A conformal image of the disc, of degree 13 and with twofold symmetry

The region is the image of |z| < 1 under f = z + z³/3 + z⁵/10 + z⁷/14 + z⁹/18 + z¹¹/22 + z¹³/26. Bound the lowest eigenvalue λ of the continuum −∇² with a hard wall.

Bounds are rounded outwards (lower ones down, upper ones up). Gaps and percentages come from the printed bounds.

Here f′ = 1 + z² + z⁴/2 + z⁶/2 + z⁸/2 + z¹⁰/2 + z¹²/2. As (1 − z²)f′ = 1 − z⁴/2 − z¹⁴/2 has a positive real part, f is close-to-convex and so one-to-one (Kaplan). Pulled back to the disc, with z = r exp(iθ), the problem is −∇²ψ = λ|f′|²ψ. The area is π(1 + 1/3 + 1/20 + 1/28 + 1/36 + 1/44 + 1/52) ≤ 1.48879π, so with j = 2.4048255…, Faber–Krahn gives λ ≥ j²/1.48879 ≥ 3.884. The trial state 1 − r² gives λ ≤ 1/(1/6 + 1/60 + 1/840 + 1/2016 + 1/3960 + 1/6864 + 1/10920) ≤ 5.391. The torsion function solves −∇²w₁ = |f′|² term by term:

source | term of w₁ | ∫source×w₁/π
1 | (1 − r²)/4 | 0.150544
r⁴ | (1 − r⁶)/36 | 0.026710
r⁸/4 | (1 − r¹⁰)/400 | 0.002760
r¹²/4 | (1 − r¹⁴)/784 | 0.001509
r¹⁶/4 | (1 − r¹⁸)/1296 | 0.000952
r²⁰/4 | (1 − r²²)/1936 | 0.000656
r²⁴/4 | (1 − r²⁶)/2704 | 0.000480
2r² × cos 2θ | (r² − r⁴)/6 × cos 2θ | 0.018418
r⁶ × cos 2θ | (r² − r⁸)/60 × cos 2θ | 0.003838
r¹⁰/2 × cos 2θ | (r² − r¹²)/280 × cos 2θ | 0.001056
r¹⁴/2 × cos 2θ | (r² − r¹⁶)/504 × cos 2θ | 0.000669
r¹⁸/2 × cos 2θ | (r² − r²⁰)/792 × cos 2θ | 0.000463
r²²/2 × cos 2θ | (r² − r²⁴)/1144 × cos 2θ | 0.000339
r⁴ × cos 4θ | (r⁴ − r⁶)/20 × cos 4θ | 0.001582
r⁸ × cos 4θ | (r⁴ − r¹⁰)/84 × cos 4θ | 0.000885
r¹²/2 × cos 4θ | (r⁴ − r¹⁴)/360 × cos 4θ | 0.000284
r¹⁶/2 × cos 4θ | (r⁴ − r¹⁸)/616 × cos 4θ | 0.000198
r²⁰/2 × cos 4θ | (r⁴ − r²²)/936 × cos 4θ | 0.000146
r⁶ × cos 6θ | (r⁶ − r⁸)/28 × cos 6θ | 0.000634
r¹⁰ × cos 6θ | (r⁶ − r¹²)/108 × cos 6θ | 0.000405
r¹⁴/2 × cos 6θ | (r⁶ − r¹⁶)/440 × cos 6θ | 0.000141
r¹⁸/2 × cos 6θ | (r⁶ − r²⁰)/728 × cos 6θ | 0.000104
r⁸ × cos 8θ | (r⁸ − r¹⁰)/36 × cos 8θ | 0.000298
r¹² × cos 8θ | (r⁸ − r¹⁴)/132 × cos 8θ | 0.000206
r¹⁶/2 × cos 8θ | (r⁸ − r¹⁸)/520 × cos 8θ | 0.000076
r¹⁰ × cos 10θ | (r¹⁰ − r¹²)/44 × cos 10θ | 0.000149
r¹⁴ × cos 10θ | (r¹⁰ − r¹⁶)/156 × cos 10θ | 0.000109
r¹² × cos 12θ | (r¹² − r¹⁴)/52 × cos 12θ | 0.000053

The last column adds up to m₁ ≤ 0.21367. The disc with the same torsional rigidity πm₁ has a lower level (Kohler-Jobin), so λ ≥ j²/√(8m₁) ≥ 4.4233. Iterate −∇²wₙ₊₁ = |f′|²wₙ exactly, with mₙ = ∫|f′|²wₙ/π and m₀ = area/π. Then wₙ has the energy m₂ₙ₋₁/m₂ₙ, an upper bound, and the variance m₂ₙ₋₂/m₂ₙ − (m₂ₙ₋₁/m₂ₙ)². From below, Payne–Rayner's (∫ψ)² ≥ (4π/λ)∫ψ² gives λ²ⁿ⁺¹ ≥ 4/m₂ₙ, and Temple can use λ₂ ≥ 7.76, twice Faber–Krahn's bound (Krahn–Szegő).

n | m₂ₙ₋₁ | m₂ₙ | variance | Payne–Rayner | Temple | upper | Temple's gap/upper | time so far
1 | 0.2136622 | 0.04088109 | 9.102 | 4.6080 | 1.633 | 5.227 | 69% | 8 ms
2 | 0.008105850 | 0.001620401 | 0.2053 | 4.7696 | 4.927 | 5.0024 | 1.5% | 60 ms
3 | 0.0003247139 | 6.512269×10⁻⁵ | 0.02022 | 4.8311 | 4.9788 | 4.986187 | 0.15% | 0.2 s

The best mixtures of the first two, three and four iterates put λ in [4.946, 4.991], [4.9829, 4.9841] and [4.983952, 4.983957]. Against the last upper bound, Faber–Krahn is 22% too low, and Kohler-Jobin 11%.